A lower bound worked in full for H₂CSiH⁻ with Si–C at 2.1 Å, (4e, 4o)

The model geometry is planar Cs, with these bond lengths in Å: Si–C 1.77; C–H1 1.10; C–H2 1.10; Si–H3 1.57. Angles: H1–C–Si 127°, H2–C–Si 121°, H3–Si–C 98°. Dihedral: H1–C–Si–H3 0°. From there Si–C is set to 2.1 Å, the pieces moving rigidly. H is the Coulomb Hamiltonian of 4 electrons in the 4 natural orbitals of a ¹A′ CASSCF/cc-pVDZ solution, with 10 inner orbitals (9 a′, 1 a″) kept full.

Orbitals (Cs labels; main atomic weights):
1 (a′): σ(Si–C); C 2p 41%, Si 3p 36%
2 (a″): π(Si–C); C 2p 56%, Si 3p 42%
3 (a″): π*(Si–C); Si 3p 56%, C 2p 43%
4 (a′): σ*(Si–C); Si 3p 50%, C 2p 20%

With E_pq = Σ_σ a†_pσ a_qσ, and leaving out the constant energy of the nuclei and inner orbitals, H = Σ h_pq E_pq + ½ Σ (pq|rs)(E_pq E_rs − δ_qr E_ps). The integrals below, rounded to whole millihartrees (mEh), define this finite model, whose lower bounds say nothing about the continuum. Those not related to them by permutation symmetry are zero.
h₁₁ = −1464, h₂₂ = −1097, h₃₃ = −944, h₄₄ = −909, h₁₄ = −217, h₂₃ = 218
(11|11) = 515, (22|22) = 345, (33|33) = 350, (44|44) = 466, (11|22) = 373, (11|33) = 361, (11|44) = 473, (22|33) = 339, (22|44) = 359, (33|44) = 362
(12|12) = 35, (13|13) = 17, (14|14) = 124, (23|23) = 117, (24|24) = 21, (34|34) = 28
(11|14) = 102, (11|23) = −80, (12|13) = −15, (12|24) = 6, (12|34) = −28, (13|24) = −16, (13|34) = 12, (14|22) = 59, (14|23) = −92, (14|33) = 54, (14|44) = 80, (22|23) = −68, (23|33) = −56, (23|44) = −58, (24|34) = −4

Enclose its lowest singlet energy E by a trial state and a certificate short enough to check.

Energy bounds are rounded outwards (lower ones down, upper ones up), and floors on eigenvalues and the certificate's constant are rounded down. Gaps come from the printed energies.

The determinant Φ with occupations |2200⟩ has E₀ = 2h₁₁ + 2h₂₂ + (11|11) + (22|22) + 4(11|22) − 2(12|12) = −2840. These orthogonal functions have its spin:
E₃₂²Φ/2, with coupling to Φ (23|23) = 117, lies −2h₂₂ + 2h₃₃ − (22|22) + (33|33) − 4(11|22) + 4(11|33) + 2(12|12) − 2(13|13) = 299 above it
E₃₂E₄₁Φ, with squared norm 4 and coupling to Φ −2(13|24) + 4(14|23) = −336
E₄₁²Φ/2, with coupling to Φ (14|14) = 124
E₃₁²E₄₂²Φ/4, with coupling to Φ 0
On Φ and these, H − E₀ has the lower triangle [0; 117, 299; −336, −312, 3534; 124, 0, −312, 1033; 0, 124, −336, 117, 1342]. The coefficients 1, −0.28, 0.06, −0.1, 0.05 give E ≤ −2840 − 73.2218/1.1053 ≤ −2906.24. Full CI, which is numerically exact, gives E ≤ −2910.166, so the correlation energy E₀ − E is 70.166 mEh.

On 4 electrons, H is a sum over pairs of K = (h + h′)/3 + v, where h and h′ act on the pair's two electrons and v is their repulsion. A singlet has on average 3 singlet and 3 triplet pairs. Each costs at least K's lowest eigenvalue for its spin (the D condition). The normalized pair 11 has 2×(−1464)/3 + 515 = −461.0, and 12 has (−1464 − 1097)/3 + 373 ± 35. Here are K's blocks, as rounded lower triangles, each with a floor on its eigenvalues that was proved by exact elimination.
Singlet 11, 14, 22, 23, 33, 44: [−461.0; 42.0, −194.0; 35.0, 8.5, −386.3; −21.2, −44.0, 6.6, −224.3; 17.0, 17.0, 117.0, 23.6, −279.3; 124.0, 10.8, 21.0, −5.7, 28.0, −140.0] ≥ −515.6
Singlet 12, 13, 24, 34: [−445.7; −22.3, −424.7; −7.3, −120.0, −288.7; −108.0, −6.3, 10.7, −227.7] ≥ −514.1
Triplet 12, 13, 24, 34: [−515.7; 7.7, −458.7; 19.3, 64.0, −330.7; 76.0, 30.3, 18.7, −283.7] ≥ −539.7
Triplet 14, 23: [−442.0; −12.0, −458.3] ≥ −464.7
So E ≥ −3×515.6 − 3×539.7 = −3165.9, a gap of 364% of the correlation energy.

Holes give the Q condition. The full shell has the Fock elements F₁₁ = −1464 + 515 + 2×373 − 35 + 2×361 − 17 + 2×473 − 124 = 1289, F₂₂ = −1097 + 345 + 2×373 − 35 + 2×339 − 117 + 2×359 − 21 = 1217, F₃₃ = −944 + 350 + 2×361 − 17 + 2×339 − 117 + 2×362 − 28 = 1368, F₄₄ = −909 + 466 + 2×473 − 124 + 2×359 − 21 + 2×362 − 28 = 1772, F₁₄ = 173 and F₂₃ = −163, and the energy tr(h + F) = 1232. Its 4 holes have −F for h and the same repulsion, and form 3 singlet and 3 triplet pairs.
Singlet 11, 14, 22, 23, 33, 44: [−344.3; 62.7, −423.3; 35.0, 8.5, −466.3; −21.2, −44.0, −19.3, −405.7; 17.0, 17.0, 117.0, −2.4, −562.0; 124.0, 31.6, 21.0, −5.7, 28.0, −715.3] ≥ −755.9
Singlet 12, 13, 24, 34: [−427.3; −40.7, −507.7; 7.3, −120.0, −616.3; −108.0, 8.3, −7.7, −656.7] ≥ −705.2
Triplet 12, 13, 24, 34: [−497.3; −10.7, −541.7; 4.7, 64.0, −658.3; 76.0, 15.7, 0.3, −712.7] ≥ −739.4
Triplet 14, 23: [−671.3; −12.0, −639.7] ≥ −675.4
So E ≥ 1232 − 3×755.9 − 3×739.4 = −3253.9, a gap of 490%.

Subtracting squares first does better. Let γ_pq = ⟨E_pq⟩ and Γ_pq,rs = Σ_στ ⟨a†_pσ a†_qτ a_sτ a_rσ⟩ = Γ_qp,sr = Γ_rs,pq in a real state, so that ⟨H⟩ = Σ h_pq γ_pq + ½ Σ (pr|qs) Γ_pq,rs. ‖B‖² is ⟨B†B⟩ summed over any spin components, P†_pq = a†_p↑a†_q↓ + a†_q↑a†_p↓ (one term if p = q), and σ_pq = a†_p σ a_q with Pauli's matrices.
s₁ = ‖E₁₄ − 0.56E₂₃ − 0.31E₃₂ + 0.19E₄₁‖² = 0.0361γ₁₁ + 0.0961γ₂₂ + 0.3136γ₃₃ + γ₄₄ + 1.0361Γ₁₄,₄₁ + 0.4097Γ₂₃,₃₂ + 0.38Γ₁₁,₄₄ − 0.8328Γ₁₂,₄₃ − 1.2378Γ₁₃,₄₂ + 0.3472Γ₂₂,₃₃
s₂ = ‖E₁₂ − 0.63E₄₃ − 0.28E₁₃‖² = γ₂₂ + 0.4753γ₃₃ − 0.56γ₂₃ + Γ₁₂,₂₁ + 0.0784Γ₁₃,₃₁ + 0.3969Γ₃₄,₄₃ − 0.56Γ₁₂,₃₁ − 1.26Γ₁₃,₂₄ + 0.3528Γ₁₃,₃₄
s₃ = ‖P†₁₁ + 0.51P†₂₂ + 0.16P†₃₃ + 0.14P†₄₄‖² = 1.3053 − γ₁₁ − 0.2601γ₂₂ − 0.0256γ₃₃ − 0.0196γ₄₄ + 0.5Γ₁₁,₁₁ + 0.13005Γ₂₂,₂₂ + 0.0128Γ₃₃,₃₃ + 0.0098Γ₄₄,₄₄ + 0.51Γ₁₁,₂₂ + 0.16Γ₁₁,₃₃ + 0.14Γ₁₁,₄₄ + 0.0816Γ₂₂,₃₃ + 0.0714Γ₂₂,₄₄ + 0.0224Γ₃₃,₄₄
s₄ = ‖σ₁₁ + 0.54σ₂₂ − 0.18σ₁₄‖² = 3γ₁₁ + 0.8748γ₂₂ + 0.0972γ₄₄ − 1.08γ₁₄ − 3Γ₁₁,₁₁ − 1.08Γ₁₂,₁₂ − 2.16Γ₁₂,₂₁ − 0.0648Γ₁₄,₁₄ − 0.0324Γ₁₄,₄₁ − 0.8748Γ₂₂,₂₂ + 1.08Γ₁₁,₁₄ + 0.3888Γ₁₂,₂₄ + 0.1944Γ₁₂,₄₂
s₅ = ‖P†₁₁ + 0.22P†₁₄ + 0.13P†₄₄ − 0.12P†₂₃‖² = 1.1425 − 1.0484γ₁₁ − 0.0144γ₂₂ − 0.0144γ₃₃ − 0.0653γ₄₄ − 0.4972γ₁₄ + 0.5Γ₁₁,₁₁ + 0.0484Γ₁₄,₁₄ + 0.0484Γ₁₄,₄₁ + 0.0144Γ₂₃,₂₃ + 0.0144Γ₂₃,₃₂ + 0.00845Γ₄₄,₄₄ + 0.44Γ₁₁,₁₄ − 0.24Γ₁₁,₂₃ + 0.13Γ₁₁,₄₄ − 0.0528Γ₁₄,₂₃ − 0.0528Γ₁₄,₃₂ + 0.0572Γ₁₄,₄₄ − 0.0312Γ₂₃,₄₄
s₆ = ‖P†₁₂ − 0.21P†₃₄ − 0.19P†₁₃‖² = 2.1604 − 1.0361γ₁₁ − γ₂₂ − 0.0802γ₃₃ − 0.0441γ₄₄ − 0.0798γ₁₄ + 0.38γ₂₃ + Γ₁₂,₁₂ + Γ₁₂,₂₁ + 0.0361Γ₁₃,₁₃ + 0.0361Γ₁₃,₃₁ + 0.0441Γ₃₄,₃₄ + 0.0441Γ₃₄,₄₃ − 0.38Γ₁₂,₁₃ − 0.38Γ₁₂,₃₁ − 0.42Γ₁₂,₃₄ − 0.42Γ₁₂,₄₃ + 0.0798Γ₁₃,₃₄ + 0.0798Γ₁₃,₄₃
s₇ = ‖P†₂₂ − 0.54P†₁₁ + 0.26P†₃₃ − 0.05P†₄₄‖² = 1.3617 − 0.2916γ₁₁ − γ₂₂ − 0.0676γ₃₃ − 0.0025γ₄₄ + 0.1458Γ₁₁,₁₁ + 0.5Γ₂₂,₂₂ + 0.0338Γ₃₃,₃₃ + 0.00125Γ₄₄,₄₄ − 0.54Γ₁₁,₂₂ − 0.1404Γ₁₁,₃₃ + 0.027Γ₁₁,₄₄ + 0.26Γ₂₂,₃₃ − 0.05Γ₂₂,₄₄ − 0.013Γ₃₃,₄₄
s₈ = ‖E₁₃ + 0.39E₁₂ + 0.17E₄₃‖² = 0.1521γ₂₂ + 1.0289γ₃₃ + 0.78γ₂₃ + 0.1521Γ₁₂,₂₁ + Γ₁₃,₃₁ + 0.0289Γ₃₄,₄₃ + 0.78Γ₁₂,₃₁ + 0.1326Γ₁₃,₂₄ + 0.34Γ₁₃,₃₄
s₉ = ‖E₂₃ + 0.62E₁₄ + 0.16E₃₂ − 0.07E₄₁‖² = 0.0049γ₁₁ + 0.0256γ₂₂ + γ₃₃ + 0.3844γ₄₄ + 0.3893Γ₁₄,₄₁ + 1.0256Γ₂₃,₃₂ − 0.0868Γ₁₁,₄₄ + 0.0584Γ₁₂,₄₃ + 1.2176Γ₁₃,₄₂ + 0.32Γ₂₂,₃₃

In ⟨H⟩ − 179s₁ − 54.1s₂ − 135s₃ − 27.6s₄ − 123s₅ − 47.7s₆ − 67s₇ − 21.6s₈ − 19s₉, these coefficients change:
constant: −1.3053×135 − 1.1425×123 − 2.1604×47.7 − 1.3617×67 ≥ −511.03
γ₁₁: −1464 − 0.0361×179 + 135 − 3×27.6 + 1.0484×123 + 1.0361×47.7 + 0.2916×67 − 0.0049×19 ≈ −1220.44
γ₂₂: −1097 − 0.0961×179 − 54.1 + 0.2601×135 − 0.8748×27.6 + 0.0144×123 + 47.7 + 67 − 0.1521×21.6 − 0.0256×19 ≈ −1044.63
γ₃₃: −944 − 0.3136×179 − 0.4753×54.1 + 0.0256×135 + 0.0144×123 + 0.0802×47.7 + 0.0676×67 − 1.0289×21.6 − 19 ≈ −1053.49
γ₄₄: −909 − 179 + 0.0196×135 − 0.0972×27.6 + 0.0653×123 + 0.0441×47.7 + 0.0025×67 − 0.3844×19 ≈ −1085.04
γ₁₄: −434 + 1.08×27.6 + 0.4972×123 + 0.0798×47.7 ≈ −339.23
γ₂₃: 436 + 0.56×54.1 − 0.38×47.7 − 0.78×21.6 ≈ 431.32
Γ₁₁,₁₁: 257.5 − 0.5×135 + 3×27.6 − 0.5×123 − 0.1458×67 ≈ 201.53
Γ₁₂,₁₂: 373 + 1.08×27.6 − 47.7 ≈ 355.11
Γ₁₂,₂₁: 35 − 54.1 + 2.16×27.6 − 47.7 − 0.1521×21.6 ≈ −10.47
Γ₁₃,₁₃: 361 − 0.0361×47.7 ≈ 359.28
Γ₁₃,₃₁: 17 − 0.0784×54.1 − 0.0361×47.7 − 21.6 ≈ −10.56
Γ₁₄,₁₄: 473 + 0.0648×27.6 − 0.0484×123 ≈ 468.84
Γ₁₄,₄₁: 124 − 1.0361×179 + 0.0324×27.6 − 0.0484×123 − 0.3893×19 ≈ −73.92
Γ₂₂,₂₂: 172.5 − 0.13005×135 + 0.8748×27.6 − 0.5×67 ≈ 145.59
Γ₂₃,₂₃: 339 − 0.0144×123 ≈ 337.23
Γ₂₃,₃₂: 117 − 0.4097×179 − 0.0144×123 − 1.0256×19 ≈ 22.41
Γ₃₃,₃₃: 175 − 0.0128×135 − 0.0338×67 ≈ 171.01
Γ₃₄,₃₄: 362 − 0.0441×47.7 ≈ 359.9
Γ₃₄,₄₃: 28 − 0.3969×54.1 − 0.0441×47.7 − 0.0289×21.6 ≈ 3.8
Γ₄₄,₄₄: 233 − 0.0098×135 − 0.00845×123 − 0.00125×67 ≈ 230.55
Γ₁₁,₁₄: 204 − 1.08×27.6 − 0.44×123 ≈ 120.07
Γ₁₁,₂₂: 35 − 0.51×135 + 0.54×67 = 2.33
Γ₁₁,₂₃: −30 + 0.24×123 = −0.48
Γ₁₁,₃₃: 17 − 0.16×135 + 0.1404×67 ≈ 4.81
Γ₁₁,₄₄: 124 − 0.38×179 − 0.14×135 − 0.13×123 − 0.027×67 + 0.0868×19 ≈ 20.93
Γ₁₂,₁₃: −160 + 0.38×47.7 ≈ −141.87
Γ₁₂,₂₄: 12 − 0.3888×27.6 ≈ 1.27
Γ₁₂,₃₁: −30 + 0.56×54.1 + 0.38×47.7 − 0.78×21.6 ≈ 1.57
Γ₁₂,₃₄: −32 + 0.42×47.7 ≈ −11.97
Γ₁₂,₄₂: 118 − 0.1944×27.6 ≈ 112.63
Γ₁₂,₄₃: −184 + 0.8328×179 + 0.42×47.7 − 0.0584×19 ≈ −16
Γ₁₃,₂₄: −56 + 1.26×54.1 − 0.1326×21.6 ≈ 9.3
Γ₁₃,₃₄: 24 − 0.3528×54.1 − 0.0798×47.7 − 0.34×21.6 ≈ −6.24
Γ₁₃,₄₂: −184 + 1.2378×179 − 1.2176×19 ≈ 14.43
Γ₁₃,₄₃: 108 − 0.0798×47.7 ≈ 104.19
Γ₁₄,₂₃: −56 + 0.0528×123 ≈ −49.51
Γ₁₄,₃₂: −32 + 0.0528×123 ≈ −25.51
Γ₁₄,₄₄: 160 − 0.0572×123 ≈ 152.96
Γ₂₂,₃₃: 117 − 0.3472×179 − 0.0816×135 − 0.26×67 − 0.32×19 ≈ 20.34
Γ₂₂,₄₄: 21 − 0.0714×135 + 0.05×67 ≈ 14.71
Γ₂₃,₄₄: −8 + 0.0312×123 ≈ −4.16
Γ₃₃,₄₄: 28 − 0.0224×135 + 0.013×67 ≈ 25.85
Sharing each, unrounded, among its equal moments gives new integrals, and a new K.
Singlet 11, 14, 22, 23, 33, 44: [−410.57; 4.95, −373.58; 2.33, 8.49, −405.25; −0.34, −37.51, 5.50, −339.74; 4.81, 16.97, 20.34, 22.47, −360.31; 20.93, 28.20, 14.71, −2.94, 25.85, −262.25] ≥ −413.61
Singlet 12, 13, 24, 34: [−410.39; 1.74, −409.26; 0.41, 11.87, −329.89; −13.99, −7.56, 9.89, −349.15] ≥ −413.58
Triplet 12, 13, 24, 34: [−389.45; 0.16, −388.14; 0.86, −2.56, −371.89; 2.02, 1.32, 17.89, −356.75] ≥ −389.60
Triplet 14, 23: [−225.74; −12.00, −384.55] ≥ −385.46
So E ≥ −511.03 − 3×413.61 − 3×389.60 = −2920.66, a gap of 15%, and with the short trial state −2920.66 ≤ E ≤ −2906.24.

What each square buys, with the weights optimized afresh each time:
square | E ≥ with those up to it | E ≥ with all but it
s₁ | −3092.8 | −3081.4
s₂ | −3038.3 | −2938.2
s₃ | −3011.4 | −2982.7
s₄ | −2989.8 | −2998.8
s₅ | −2936.5 | −2944.4
s₆ | −2934.5 | −2936.0
s₇ | −2928.8 | −2934.5
s₈ | −2922.3 | −2928.8
s₉ | −2920.3 | −2922.3

A semidefinite program over all squares of aa, a†a† and a†a (DQG) certifies −2912.97 (a gap of 4.0%, in 0.02 s). Adding T1 and T2′, the sums of two squares of cubic operators whose three-electron terms cancel, gives −2910.372 (a gap of 0.29%, in 0.04 s).